An electron in a layer with an electric field: Temple and Lehmann bounds

In effective atomic units, H = −½ d²/dz² + 10z acts in the 1D continuum region 0 < z < 1, with ψ = 0 on both walls. The electric force is 10, towards the left wall. Enclose E, the second level.

Bounds, including intermediate ones, are rounded outwards (lower ones down, upper ones up). Gaps and percentages come from the printed numbers.

If E < ρ ≤ E₃, the third level, then (H − E)(H − ρ) ≥ 0. That gives Temple's E ≥ ⟨H⟩ − variance/(ρ − ⟨H⟩) whenever ⟨H⟩ < ρ. Since 10z ≥ 0, and the third level without it is at least 44.41, E₃ ≥ 44.41. Rounding down, take ρ = 44.

Put z = x and write ψ = f(x). On 0 < x < 1,
  Hf = [−f″ + 20x f]/2.
The measure is dx, and f needs f(0) = 0 and f(1) = 0. The first four basis functions are
  f₁ = x − x²,  Hf₁ = 1 + 10x² − 10x³
  f₂ = x² − x³,  Hf₂ = −1 + 3x + 10x³ − 10x⁴
  f₃ = x³ − x⁴,  Hf₃ = −3x + 6x² + 10x⁴ − 10x⁵
  f₄ = x⁴ − x⁵,  Hf₄ = −6x² + 10x³ + 10x⁵ − 10x⁶
i, j | ⟨fᵢ, fⱼ⟩ | ⟨fᵢ, Hfⱼ⟩ | ⟨Hfᵢ, Hfⱼ⟩
1, 1 | 1/30 | 1/3 | 76/21
1, 2 | 1/60 | 5/28 | 95/42
2, 2 | 1/105 | 53/420 | 151/63
1, 3 | 1/105 | 23/210 | 109/63
2, 3 | 1/168 | 113/1260 | 263/126
3, 3 | 1/252 | 89/1260 | 7333/3465
1, 4 | 1/168 | 23/315 | 88/63
2, 4 | 1/252 | 83/1260 | 5147/2772
3, 4 | 1/360 | 155/2772 | 28643/13860
4, 4 | 1/495 | 65/1386 | 97199/45045

The 2×2 secular equation 7ε² − 252ε + 1795 = 0 has roots 9.7799 and 26.221 (rounded up), so E ≤ 26.221. Lehmann's vector, which maximizes the Temple bound, is near
  f = 4f₁ − 9f₂ = 4x − 13x² + 9x³,
  Hf = 13 − 27x + 40x² − 130x³ + 90x⁴,
with ⟨H⟩ = 103/4 ≈ 25.75 and variance 188.3. Subtracting 188.3/18.25 ≈ 10.32 gives E ≥ 15.4.
The 3×3 secular equation 3ε³ − 276ε² + 6794ε − 42746 = 0 has roots 9.7330, 26.034 and 56.234 (rounded up), so E ≤ 26.034. Lehmann's vector is near
  f = 2f₁ − 5f₂ + f₃ = 2x − 7x² + 6x³ − x⁴,
  Hf = 7 − 18x + 26x² − 70x³ + 60x⁴ − 10x⁵,
with ⟨H⟩ = 333/13 ≈ 25.615 and variance 183.33. Subtracting 183.33/18.385 ≈ 9.972 gives E ≥ 15.64.
The 4×4 secular equation ε⁴ − 196.0000ε³ + 11728.36ε² − 243149.1ε + 1.426208e6 ≈ 0 has roots 9.7172, 24.848, 56.053 and 105.39 (rounded up), so E ≤ 24.848. Lehmann's vector is near
  f = 3f₁ + 4f₂ − 32f₃ + 22f₄ = 3x + x² − 36x³ + 54x⁴ − 22x⁵,
  Hf = −1 + 108x − 294x² + 230x³ − 360x⁴ + 540x⁵ − 220x⁶,
with ⟨H⟩ = 299/12 ≈ 24.917 and variance 5.295. Subtracting 5.295/19.08 ≈ 0.278 gives E ≥ 24.639.

More polynomials close the gap, which is given relative to Δ = E₃ − E ≈ 24.6:
functions | Ritz upper | Temple with Ritz's vector | Lehmann lower | gap/Δ | seconds
2 | 27 | 15 | 15 | 0.49 | 0.003
3 | 27 | 15 | 15 | 0.49 | 0.003
4 | 24.85 | 24.19 | 24.66 | 0.0077 | 0.004
5 | 24.813 | 24.553 | 24.722 | 0.0037 | 0.005
7 | 24.80298 | 24.80214 | 24.80269 | 1.2e-5 | 0.009
9 | 24.802964182 | 24.802963851 | 24.802964083 | 4.0e-9 | 0.01

The lower bound that each floor gives, with four functions (the last is min Hψ/ψ for a polynomial with two nodes):
floor | ρ | Lehmann
potential's minimum | 44.41 | 24.671
local energy | 49.4 | 24.730
At ρ = 44, raising the lower bound from 24.66 to 24.802964083 closes 75% of the 4-function gap.

Local-energy bounds on the same level with ∂ψ/∂z = −σψ at z = 1:
σ | lower | upper
0 | 16.596 | 16.597
1 | 17.703 | 17.704
10 | 22.075 | 22.076
∞ (ψ = 0) | 24.802 | 24.803